Raising a lower bound a few Pauli strings at a time: two C–N π bonds and two lone pairs of aminoacetonitrile with its C3–N4 bond stretched to 1.55 Å

Aminoacetonitrile (C₂H₄N₂, SMILES NCC#N, with its heavy atoms numbered from the left), with its C3–N4 bond stretched from 1.14 to 1.55 Å. Its heavy atoms lie in the xy plane. We keep 8 electrons in 6 atom-centred combinations of RHF/6-31G orbitals, and freeze the other 22. They are 1 = s(N4), 2 = sp(N1), 3 = p(C3), 4 = p(N4), 5 = pz(C3), 6 = pz(N4).

We keep only the states in which each of the orbital pairs (3, 4) and (5, 6) holds one up and one down electron. Orbitals 1 and 2 stay full. Each electron is then a qubit, which is 0 in the first orbital of its pair and 1 in the second. Qubits 1 and 2 are the pairs' up electrons, and 3 and 4 their down electrons. Leaving out states can only raise the energy, so a lower bound for these qubits is not one for the whole active space. In Pauli strings, with rounded coefficients in millihartree and without its constant or any very small terms, H is defined as the average of this sum and its image under the exchange of qubits 1 ↔ 3 and 2 ↔ 4:
−233 X1 + 200 Z1 − 238 X2 + 218 Z2 + 3 X1X2 + 2 X1Z2 − 2 Y1Y2 + 245 Z1Z2 + 5 X1X3 + 3 X1Z3 + 169 Z1Z3 + 6 X1X4 + 2 X1Z4 + 277 Z1Z4 + 5 X2X4 + 168 Z2Z4

E₀ is the lowest eigenvalue of this H. Its energy is linear in the moments, the expectation values of Pauli strings. As H is real, we can take the state to be real, so that strings with an odd number of Y's have moment zero. We also average the state over the exchange, so that a string and its image have the same moment. Minimizing ⟨H⟩ over all values of the moments that meet a chosen set of necessary conditions is a semidefinite program, and gives a lower bound (the moment or sum-of-squares hierarchy, or bootstrap).

The conditions that we impose are:
- Box bounds: every moment is within ±1.
- The square O†O has ⟨O†O⟩ ≥ 0 for every real combination O of the operators in a chosen basis, so that their moment matrix ⟨A†B⟩ is positive semidefinite. The basis can hold 1 and any string on one or two qubits, times i if it has an odd number of Y's. Products follow from X² = Y² = Z² = 1, XY = iZ, YZ = iX and ZX = iY. A moment enters the program when it first appears in H or in a condition, so a larger basis can bring new unknowns. So we test a candidate on the known part of its matrix, leaving out the operators whose products with it are new moments.

This H is small enough to diagonalize, so we do that first. To make a trial state, we take the main kets of the exact lowest state, and optimize and round their amplitudes. This trial state, which we don't normalize, gives an upper bound. Its kets give the qubits in order, with Z = 1 on 0 and Z = −1 on 1.
ψ = 50|1100⟩ + 50|0011⟩ + 40|0110⟩ + 40|1001⟩ + 40|1101⟩ + 40|0111⟩ + 37|1110⟩ + 37|1011⟩ + 31|0101⟩ + 27|1010⟩ + 17|0100⟩ + 17|0001⟩ + 17|1111⟩ + 16|1000⟩ + 16|0010⟩ + 4|0000⟩
Its energy is U ≈ −616.149. By the gap we mean U minus the lower bound, and by a gain or loss a rise or fall of the lower bound. We also use E₀ to judge our progress and decide when to stop.

We start with these operators in the basis:
Basis: 1
The bound is then −1776.

At each step we look for single operators or small groups that would rule out the current minimizer, and shortlist them, mainly by cheap estimates that use ψ. We try each candidate by solving again, and keep the one that raises the bound most per operator. Those that we show or work through are picked afterwards: the winner, and a sample that favours large gains and violations. Choices are made before rounding, and ties or very near ties are broken arbitrarily. Gains, losses and computed bounds follow from the rounded gaps, so a very small gain or loss shows as zero. Moments, matrix entries, weights and other diagnostics are each rounded from unrounded values, so they can disagree in the last digits, or show as zero when small. Numbers are computed in floating point unless they are called proved. Proved bounds are rounded outwards, and the windows between them come from the printed numbers. By the minimizer we mean the optimal moments, taken near their analytic centre if they aren't unique.

The dual solution is a certificate: it writes ⟨H⟩ as the bound plus nonnegative terms, such as weighted squares. A term's slack is its value in ψ, so the slacks add up to the gap and show where the bound, or ψ, falls short. In a tight certificate, an operator's square can therefore have a large weight only if the operator nearly annihilates ψ. A certificate's split into squares isn't unique, so squares that we quote in different places can come from different splits.

Step 1. The gap is 1160. We try 22 candidates, and show 7.
Terms with most slack, taking at most one from each block: 245(1 + ⟨Z1Z2⟩) has 251; 277(1 + ⟨Z1Z4⟩) has 226.
(a) The minimizer has ⟨Z2⟩ = −1 (−0.19 in ψ), ⟨Z1Z2⟩ = −1 (0.02 in ψ), ⟨Z1⟩ = −1 (−0.13 in ψ), ⟨Z1Z4⟩ = −1 and ⟨Z2Z4⟩ = −1. For O = Z1 + Z2 + Z4 + 1,
⟨O†O⟩ = 4 + 2⟨Z1Z2⟩ + 2⟨Z1Z4⟩ + 2⟨Z1⟩ + 2⟨Z2Z4⟩ + 4⟨Z2⟩ = 4.00 − 2.00 − 2.00 − 2.00 − 2.00 − 4.00 = −8.00, against 2.0 in ψ.
Adding Z1, Z2 and Z4 would constrain ⟨Z1Z2⟩, ⟨Z1Z4⟩, ⟨Z2⟩, ⟨Z1⟩ and ⟨Z2Z4⟩, whose box-bound terms have slack 251 + 226 + 178 + 174 + 111 = 940. They gain 670, though none of them helps alone.
(b) For O = Z1 + Z1Z2 + Z1Z4,
⟨O†O⟩ = 3 + 4⟨Z2⟩ + 2⟨Z2Z4⟩ = 3.00 − 4.00 − 2.00 = −3.00, against 1.6 in ψ.
Adding Z1, Z1Z2 and Z1Z4 would constrain ⟨Z1Z2⟩, ⟨Z1Z4⟩, ⟨Z2⟩, ⟨Z1⟩ and ⟨Z2Z4⟩, whose box-bound terms have slack 251 + 226 + 178 + 174 + 111 = 940. They gain 670, though none of them helps alone.
Gains from other candidates: Z1 and Z2 → 328; Z1, Z2 and Z3 → 645; Z1, Z3 and Z4 → 645; Z1 and Z1Z4 → 338; Z3, Z2Z3 and Z3Z4 → 670.
We keep Z1, Z2 and Z4.

Step 2. The gap is 490. We try 49 candidates, and show 9.
(a) The minimizer has ⟨Z1⟩ = −1.00 (−0.13 in ψ) and ⟨Z1Z3⟩ = −1 (−0.38 in ψ). For O = Z1 + Z3 + 1,
⟨O†O⟩ = 3 + 2⟨Z1Z3⟩ + 4⟨Z1⟩ = 3.00 − 2.00 − 4.00 = −3.00, against 1.7 in ψ.
Adding Z3 would constrain ⟨Z1Z3⟩, whose box-bound term has slack 104. It gains 202.
(b) The minimizer has ⟨X1⟩ = 1. For O = Z1 − 0.7 iY1 + 0.7,
⟨O†O⟩ = 1.98 − 1.4⟨X1⟩ + 1.4⟨Z1⟩ = 1.98 − 1.40 − 1.40 = −0.82, against 0.62 in ψ.
Adding iY1 would constrain ⟨X1⟩, whose box-bound term has slack 36. It gains 171.
Gains from other candidates: X1 → 32; iY1 and iY1X4 → 181; X3 → 6; iY4 → 103; iX1Y2 → 5; iY1X3 → 5; X2Z4 → 13.
We keep Z3.

Step 3. The gap is 287.9. We try 51 candidates, and show 10.
(a) The minimizer has ⟨Z1Z2⟩ = 0.99 (0.02 in ψ) and ⟨X2⟩ = 1. For O = Z2 − 0.7 Z1 − 0.7 iY2,
⟨O†O⟩ = 1.98 − 1.4⟨Z1Z2⟩ − 1.4⟨X2⟩ = 1.98 − 1.39 − 1.40 = −0.81, against 0.77 in ψ.
Adding iY2 would constrain ⟨X2⟩, whose box-bound term has slack 37. It gains 139.0.
(b) The minimizer has ⟨X1⟩ = 1. For O = Z1 − 0.7 iY1 − 0.7 Z2,
⟨O†O⟩ = 1.98 − 1.4⟨X1⟩ − 1.4⟨Z1Z2⟩ = 1.98 − 1.40 − 1.39 = −0.81, against 0.76 in ψ.
Adding iY1 would constrain ⟨X1⟩, whose box-bound term has slack 36. It gains 137.2.
Gains from other candidates: X1 → 6.5; X3 → 6.5; iY3 → 137.2; iY4 → 139.0; iY1X2 → 5.0; X1Z4 → 29.3; Z1Z4 → 8.7; iX2Y3 → 5.8.
We keep iY2. To see why iY2 and Z2 go together, note that iY2|0111⟩ = Z2|0011⟩. These kets have amplitudes 40 and 50 in ψ, so they cancel in iY2 − 0.8 Z2. Its square averages to 0.29 in ψ, against 1.0 for iY2 alone. The new certificate has iY2 in the square of Z2 − 0.75 iY2 + 0.64 Z3 + 0.53 Z4 + …, with weight 160, and its cross terms with iY2 supply all of the coefficient −238 of ⟨X2⟩ in ⟨H⟩.

Step 4. The gap is 148.9. We try 44 candidates, and show 7.
Terms with most slack: the square of Z3 + 0.85 Z1 + 0.69 Z2 − 0.52 iY2 + … with weight 94 has 63; 233(1 − ⟨X1⟩) has 36.
(a) The minimizer has ⟨Y1Y2⟩ = 1 (0.20 in ψ; coefficient −2 in ⟨H⟩, counting every term with this moment) and ⟨X1⟩ = 1. For O = iY1 − 0.7 Z1 − 0.7 iY2,
⟨O†O⟩ = 1.98 − 1.4⟨X1⟩ − 1.4⟨Y1Y2⟩ = 1.98 − 1.40 − 1.40 = −0.82, against 0.51 in ψ.
Adding iY1 would constrain ⟨X1⟩ and ⟨Y1Y2⟩, whose box-bound terms have slack 36 + 2 = 38. It gains 97.8.
(b) The minimizer has ⟨X1X3⟩ = −1 (0.90 in ψ; coefficient 5 in ⟨H⟩), ⟨X1Z2⟩ = −1 (−0.14 in ψ; coefficient 2 in ⟨H⟩), ⟨X1Z4⟩ = −1 (−0.19 in ψ; coefficient 2 in ⟨H⟩) and ⟨Z2Z4⟩ = −0.56. For O = X1 + X3 + 0.9 Z2 + 0.9 Z4,
⟨O†O⟩ = 3.62 + 2⟨X1X3⟩ + 3.6⟨X1Z2⟩ + 3.6⟨X1Z4⟩ + 1.62⟨Z2Z4⟩ = 3.62 − 2.00 − 3.60 − 3.60 − 0.91 = −6.49, against 3.7 in ψ.
Adding X1 and X3 would constrain ⟨X1⟩, ⟨X1X3⟩, ⟨X1Z3⟩, ⟨X1Z2⟩ and ⟨X1Z4⟩, whose box-bound terms have slack 36 + 9 + 2 + 2 + 2 = 51. They gain 16.9, and separately they gain 7.0 and 7.0.
Gains from other candidates: X1 → 7.0; iY3 → 96.3; iY3 and X1Z3 → 106.1; iY2X3 → 10.4; Z2X4 → 7.9.
We keep iY1. Note that iY1|1011⟩ = Z1|0011⟩. These kets have amplitudes 37 and 50 in ψ, so they cancel in iY1 − 0.74 Z1. Its square averages to 0.30 in ψ, against 1.0 for iY1 alone. The new certificate has iY1 in the square of Z1 − 0.82 iY1 + 0.5 Z3 + 0.36 Z4 + …, with weight 142, and its cross terms with iY1 supply all of the coefficient −233 of ⟨X1⟩ in ⟨H⟩.

Step 5. The gap is 51.1. We try 45 candidates, and show 7.
Terms with most slack: 6.0(1 + ⟨X1X4⟩) has 11; 5.0(1 + ⟨X1X3⟩) has 9.
(a) The minimizer has ⟨X1X3⟩ = −1 (0.90 in ψ; coefficient 5 in ⟨H⟩), ⟨X1X4⟩ = −1 (0.79 in ψ; coefficient 6 in ⟨H⟩), ⟨X1X2⟩ = −1 (0.74 in ψ; coefficient 3 in ⟨H⟩), ⟨X1⟩ = 0.82 and ⟨X2⟩ = 0.82. For O = iY2 + X1Z2 + Z2X3 − 0.9 Z2,
⟨O†O⟩ = 3.81 + 2⟨X1X2⟩ + 2⟨X1X4⟩ − 1.8⟨X2⟩ + 2⟨X1X3⟩ − 3.6⟨X1⟩ = 3.81 − 2.00 − 2.00 − 1.48 − 2.00 − 2.95 = −6.62, against 4.1 in ψ.
Adding X1Z2 and Z2X3 would bring in the new moments ⟨X1Z2Z3⟩, ⟨X1Z2Z4⟩ and ⟨Z1Z2X3⟩, and constrain ⟨X1X4⟩, ⟨X1X3⟩, ⟨X1X2⟩, ⟨X1Z2⟩ and ⟨X1Z4⟩, whose box-bound terms have slack 11 + 9 + 5 + 2 + 2 = 29. They gain 23.9, and separately they gain 5.3 and 9.5.
(b) The minimizer has ⟨X1Z2⟩ = −1 (−0.14 in ψ; coefficient 2 in ⟨H⟩) and ⟨Z1Z3⟩ = −0.43. For O = Z3 + 0.9 iY3Z4 + 0.4 Z1,
⟨O†O⟩ = 1.97 + 1.8⟨X1Z2⟩ + 0.8⟨Z1Z3⟩ = 1.970 − 1.800 − 0.344 = −0.174, against 1.4 in ψ.
Adding iY3Z4 would bring in the new moments ⟨Y1Z2Y3⟩ and ⟨Y1Z2Y4⟩, and constrain ⟨X1Z2⟩, whose box-bound term has slack 2. It gains 0.3.
Gains from other candidates: X3 → 5.6; X1Z2, Z2X3 and Z2X4 → 32.0; iY1Z2 → 1.9; Z1X3 → 9.6; X2X4 → 0.3.
We keep X1Z2 and Z2X3.

Step 6. The gap is 27.24. We try 40 candidates, and show 10.
Terms with most slack: 5.0(1 + ⟨X2X4⟩) has 9; the square of Z2 + 0.79 Z1 − 0.67 iY2 + 0.62 Z4 + … with weight 136 has 8; 3.0(1 + ⟨X1Z3⟩) has 2.4.
(a) The minimizer has ⟨X2X4⟩ = −1 (0.87 in ψ; coefficient 5 in ⟨H⟩) and ⟨X2⟩ = 0.80. For O = iY2 + Z2X4 − 0.9 Z2,
⟨O†O⟩ = 2.81 + 2⟨X2X4⟩ − 3.6⟨X2⟩ = 2.81 − 2.00 − 2.88 = −2.07, against 1.5 in ψ.
Adding Z2X4 would bring in the new moments ⟨X2Z4⟩, ⟨Z1X2Z4⟩ and ⟨Z1Z2X4⟩, and constrain ⟨X2X4⟩, whose box-bound term has slack 9.4. It gains 8.15.
(b) For O = iY2 − Z2 − iY2X4 + Z2X4,
⟨O†O⟩ = 4 − 8⟨X2⟩ + 4⟨X2X4⟩ = 4.00 − 6.40 − 4.00 = −6.40, against 0.75 in ψ.
Adding iY2X4 and Z2X4 would bring in 6 new moments, and constrain ⟨X2X4⟩, whose box-bound term has slack 9.4. They gain 8.44, and separately they gain 6.75 and 8.15.
Gains from other candidates: iY3 → 1.37; iY4 and X2Z4 → 9.57; iY1Z3 → 2.67; iZ1Y3 → 2.91; X1Z4 → 1.65; X2X3 → 0.68; Z2Z3 → 1.23; iY2X4 → 6.75.
We keep Z2X4.

If a square averages to −v at the minimizer, forcing it up to zero should raise the bound by about kv²/2, where k is its stiffness. A new operator often gains more than that, since it allows other squares too. One extra solve gives the stiffness of every square: 1/k = gᵀ(∇²Φ)⁻¹g, where g is the gradient of that average with respect to the independent moments, and Φ = −μ Σ log det is the interior-point solver's barrier, summed over the blocks and scalar inequalities, at the central path's point with μ = gap/200. These estimates can be a poor guide, so we leave them out at steps where box bounds account for much of the gap, and out of a step's table, or its set of worked examples, if that has an estimate far above the gap.

Step 7. The gap is 19.09. We try 50 candidates, and show 12.
Terms with most slack: the square of Z2 + 0.84 Z1 + 0.66 Z4 − 0.65 iY2 + … with weight 127 has 8.4; 3.0(1 + ⟨X1Z3⟩) has 2.4.
(a) The minimizer has ⟨X1Z3⟩ = −1 (−0.19 in ψ; coefficient 3 in ⟨H⟩) and ⟨Z1X2Z4⟩ = −0.64 (−0.16 in ψ; coefficient 0 in ⟨H⟩). For O = Z3 + 0.8 iZ1Y3 + 0.5 Z2X4,
⟨O†O⟩ = 1.89 + 1.6⟨X1Z3⟩ + ⟨Z1X2Z4⟩ = 1.89 − 1.60 − 0.64 = −0.35, against 1.4 in ψ.
Adding iZ1Y3 would bring in the new moments ⟨Y1Z2Y3⟩, ⟨Z1Y2Y3⟩ and ⟨Z1Z2Z3⟩, and give the enlarged matrix the lowest eigenvalue −0.32, whose eigenvector's square has stiffness 69, which suggests a gain of 3.5. It gains 2.93.
(b) The minimizer has ⟨X1⟩ = 0.80 and ⟨Z1⟩ = −0.11. For O = X1Z3 − 0.6 Z3 + 0.8,
⟨O†O⟩ = 2 − 1.2⟨X1⟩ + 1.6⟨X1Z3⟩ − 0.96⟨Z1⟩ = 2.00 − 0.96 − 1.60 + 0.11 = −0.45, against 0.81 in ψ.
Adding X1Z3 would bring in the new moment ⟨X1Z2Z3X4⟩, and give eigenvalue −0.43 and stiffness 90, so we expect 8.3. It gains 3.26.
Gains from other candidates: X1 → 3.18; X3 → 3.13; iX1Y2 → 2.44; Z1Z2 → 1.33; X1X3 → 2.88; iY1Z3, Z1X3 and Z1Z3 → 5.57; Z1X3 → 2.92; iZ1Y3 and Z1Z3 → 3.74; iY1X4 → 0.14; Z2Z3 → 1.18.
We keep X1Z3. The new certificate has X1Z3 in the square of iY1 − 0.94 Z1 − 0.42 iY2 − 0.29 X1Z3 − 0.09 + …, with weight 56, and its cross terms with X1Z3 supply all of the coefficient 3 of ⟨X1Z3⟩ in ⟨H⟩.

Step 8. The gap is 15.83. We try 50 candidates, and show 9.
(a) The minimizer has ⟨X1Z4⟩ = −0.630 (−0.19 in ψ; coefficient 2 in ⟨H⟩) and ⟨X2⟩ = 0.798. For O = X2 − 0.8 Z2X3 − 1.3,
⟨O†O⟩ = 3.33 − 2.6⟨X2⟩ + 2.08⟨X1Z4⟩ = 3.330 − 2.075 − 1.310 = −0.055, against 0.74 in ψ.
Adding X2 would bring in the new moments ⟨Z1X2⟩, ⟨Z1X4⟩ and ⟨X1X2Z3⟩, and give eigenvalue −0.12 and stiffness 70, so we expect 0.50. It gains 0.62.
(b) The minimizer has ⟨Z1X2Z4⟩ = −0.59 (−0.16 in ψ; coefficient 0 in ⟨H⟩), ⟨X1⟩ = 0.80, ⟨Z1⟩ = −0.12 and ⟨X2Z4⟩ = −0.38. For O = Z3 − 0.8 iY3 + 0.7 Z2X4 + 0.4,
⟨O†O⟩ = 2.29 − 1.6⟨X1⟩ + 1.4⟨Z1X2Z4⟩ + 0.8⟨Z1⟩ + 0.56⟨X2Z4⟩ = 2.290 − 1.280 − 0.826 − 0.096 − 0.213 = −0.125, against 0.46 in ψ.
Adding iY3 would bring in the new moments ⟨Y1Y3⟩ and ⟨Y1Y4⟩, and give eigenvalue −0.16 and stiffness 210, so we expect 2.7. It gains 4.70.
Gains from other candidates: X1 → 2.09; X3 → 1.46; Z1X2 → 0.61; Z1Z2 → 0.14; iY1X4 → 0.16; Z1X4 → 0.71; Z3X4 → 0.53.
We keep iY3. Note that iY3|1110⟩ = Z3|1100⟩. These kets have amplitudes 37 and 50 in ψ, so they cancel in iY3 − 0.74 Z3. Its square averages to 0.30 in ψ, against 1.0 for iY3 alone. The new certificate has iY3 in the square of Z3 − 0.82 iY3 + 0.52 Z1 + 0.36 + …, with weight 68, and its cross terms with iY3 supply −111 of the coefficient −233 of ⟨X1⟩ in ⟨H⟩.

Step 9. The gap is 11.13. We try 50 candidates, and show 7.
Terms with most slack: the square of Z2 − 0.71 iY2 + 0.56 Z3 + 0.55 Z4 + … with weight 156 has 7.2.
The off-diagonal moments that lower the minimizer's energy most, relative to ψ, are ⟨X2X4⟩ = 0.63 (0.87 in ψ; coefficient 5 in ⟨H⟩), ⟨X1X4⟩ = 0.63 (0.79 in ψ; coefficient 6 in ⟨H⟩) and ⟨X1X3⟩ = 0.82 (0.90 in ψ; coefficient 5 in ⟨H⟩).
add | lowest eigenvector of the enlarged matrix | eigenvalue −v | eigenvector's square in ψ | k | kv²/2 | gain
X2 | 0.5 X2 − 0.5 Z2X4 + 0.3 Z4 − 0.5 + … | −0.26 | 0.079 | 38 | 1.3 | 0.82
X4 | 0.6 Z2 + 0.5 X4 − 0.4 Z2X4 − 0.4 + … | −0.30 | 0.070 | 35 | 1.6 | 0.56
iY1X2 | 0.6 Z2 − 0.4 iY1 − 0.3 iY2 + 0.3 iY1X2 + … | −0.023 | 0.012 | 4400 | 1.2 | 1.73
Z1Z4 | 0.6 Z2X4 − 0.4 iY2 + 0.1 Z1Z4 + 0.5 + … | −0.0071 | 0.15 | 160 | <0.01 | 0.02
iX2Y3 | 0.5 Z2 − 0.5 iY3 + 0.4 Z3 + 0.3 iX2Y3 + … | −0.033 | 0.016 | 1700 | 0.93 | 3.18
Y2Y4 | 0.7 Z2X4 − 0.5 Z2 + 0.4 Y2Y4 − 0.2 Z4 + … | −0.11 | 0.13 | 81 | 0.49 | 0.38
Z3Z4 | 0.7 iY3 − 0.6 Z3 − 0.3 iY1 − 0.08 Z3Z4 + … | −0.0043 | 0.014 | 790 | 0.01 | 0.03
We keep iX2Y3.

Step 10. The gap is 7.95. We try 50 candidates, and show 7.
Off the diagonal, the energy is lowered most by ⟨X2X4⟩ = 0.61 (0.87 in ψ; coefficient 5 in ⟨H⟩), ⟨X1X2⟩ = 0.65 (0.74 in ψ; coefficient 3 in ⟨H⟩) and ⟨X1Z2⟩ = −0.27 (−0.14 in ψ; coefficient 2 in ⟨H⟩).
add | eigenvector | −v | in ψ | k | kv²/2 | gain
X2 | 0.5 X2 − 0.5 Z2X4 + 0.4 Z2 − 0.5 + … | −0.20 | 0.091 | 34 | 0.68 | 0.52
X4 | 0.6 Z2 + 0.5 X4 − 0.4 Z2X4 − 0.4 + … | −0.25 | 0.071 | 18 | 0.56 | 0.38
X1X2 | 0.6 Z2X4 + 0.4 iX2Y3 − 0.3 X1X2 + 0.5 + … | −0.068 | 0.18 | 100 | 0.23 | 0.22
iY1X3 | 0.6 Z3 + 0.4 iY1X3 − 0.4 iX2Y3 − 0.3 iY1 + … | −0.030 | 0.053 | 890 | 0.40 | 1.30
Y1Y3 | 0.7 Z3 − 0.4 iY3 + 0.3 iY1 − 0.1 Y1Y3 + … | −0.0071 | 0.023 | 8700 | 0.22 | 1.02
iZ2Y4 | 0.6 Z2 − 0.5 Z2X4 + 0.4 Z4 + 0.3 iZ2Y4 + … | −0.093 | 0.10 | 140 | 0.61 | 0.85
iX3Y4 | 0.5 Z1 − 0.4 iX2Y3 − 0.4 iY1 + 0.3 iX3Y4 + … | −0.061 | 0.055 | 140 | 0.26 | 1.27
We keep iY1X3. The new certificate has iY1X3 in the square of Z3 − 0.63 iY3 + 0.44 Z1 + 0.28 iY1X3 + …, with weight 91.

In tables, O combines the new operators, and perhaps some already in the basis, so that its square has a negative average at the minimizer.

Steps 11 to 14, showing only what we keep:
step | gap | add | O | ⟨O†O⟩ | in ψ | gain
11 | 6.65 | iY4 | Z2X4 − 0.9 iY4 + 0.8 Z4 − 0.5 X1Z2 + 0.6 | −0.25 | 0.27 | 1.48
12 | 5.17 | iX2Y4 | iY1 − 0.8 Z1 − 0.5 iY3 − 0.4 iX2Y4 | −0.12 | 0.11 | 1.07
13 | 4.10 | X2X4 | Z2 − 0.8 X2X4 − 0.7 iY2 + 0.6 iX2Y4 + 0.9 | −0.17 | 0.11 | 1.12
14 | 2.981 | Z1Z3 | Z3 − 0.8 iY3 + 0.5 Z1 + 0.3 Z1Z3 + 0.3 Z2X3 + 0.4 | −0.049 | 0.077 | 0.714

With 17 operators added, the bound is −618.416 and the gap is 2.267. We stop here to keep the program small.

Putting every allowed operator into the basis would leave a gap of 0.051.

To see which of the first 13 choices still matter, we take each out of the final basis in turn:
operators | gain when added | loss if removed now
Z1, Z2, Z4 | 670 | 444
Z3 | 202 | 60.3
iY2 | 139.0 | 3.26
iY1 | 97.8 | 5.14
X1Z2, Z2X3 | 23.9 | 8.84
Z2X4 | 8.15 | 1.17
X1Z3 | 3.26 | 2.10
iY3 | 4.70 | 3.41
iX2Y3 | 3.18 | 0.73
iY1X3 | 1.30 | 1.69
iY4 | 1.48 | 3.05
iX2Y4 | 1.07 | 2.20
X2X4 | 1.12 | 1.19

The sum-of-squares certificate for the conditions that we chose, rounded to rational numbers and verified in exact arithmetic, proves E₀ ≥ −618.417. These are some of its main squares:
weight | operator | slack
140 | Z2 + 0.69 Z3 − 0.62 iY2 + 0.55 Z4 + … | 1.49
51 | Z3 − 0.92 iY3 + 0.7 Z1 − 0.69 iY1 + … | 0.22
7.0 | iY3 − 0.9 iY1 + 0.82 iY1X3 − 0.65 X1Z3 + … | 0.41
1.3 | iX2Y4 − 0.95 Z4 − 0.54 iX2Y3 + 0.44 Z2X3 + … | 0.15
Note that Z2|0111⟩ = iY2|0011⟩. These kets have amplitudes 40 and 50 in ψ, so they cancel in Z2 − 0.8 iY2. Its square averages to 0.29 in ψ, against 1.0 for Z2 alone.

With the trial state, we have proved −618.417 ≤ E₀ ≤ −616.149, a window of 2.268. Our earlier diagonalization gave E₀ ≈ −616.200, so the lower bound is off by 2.217 and the upper by 0.051.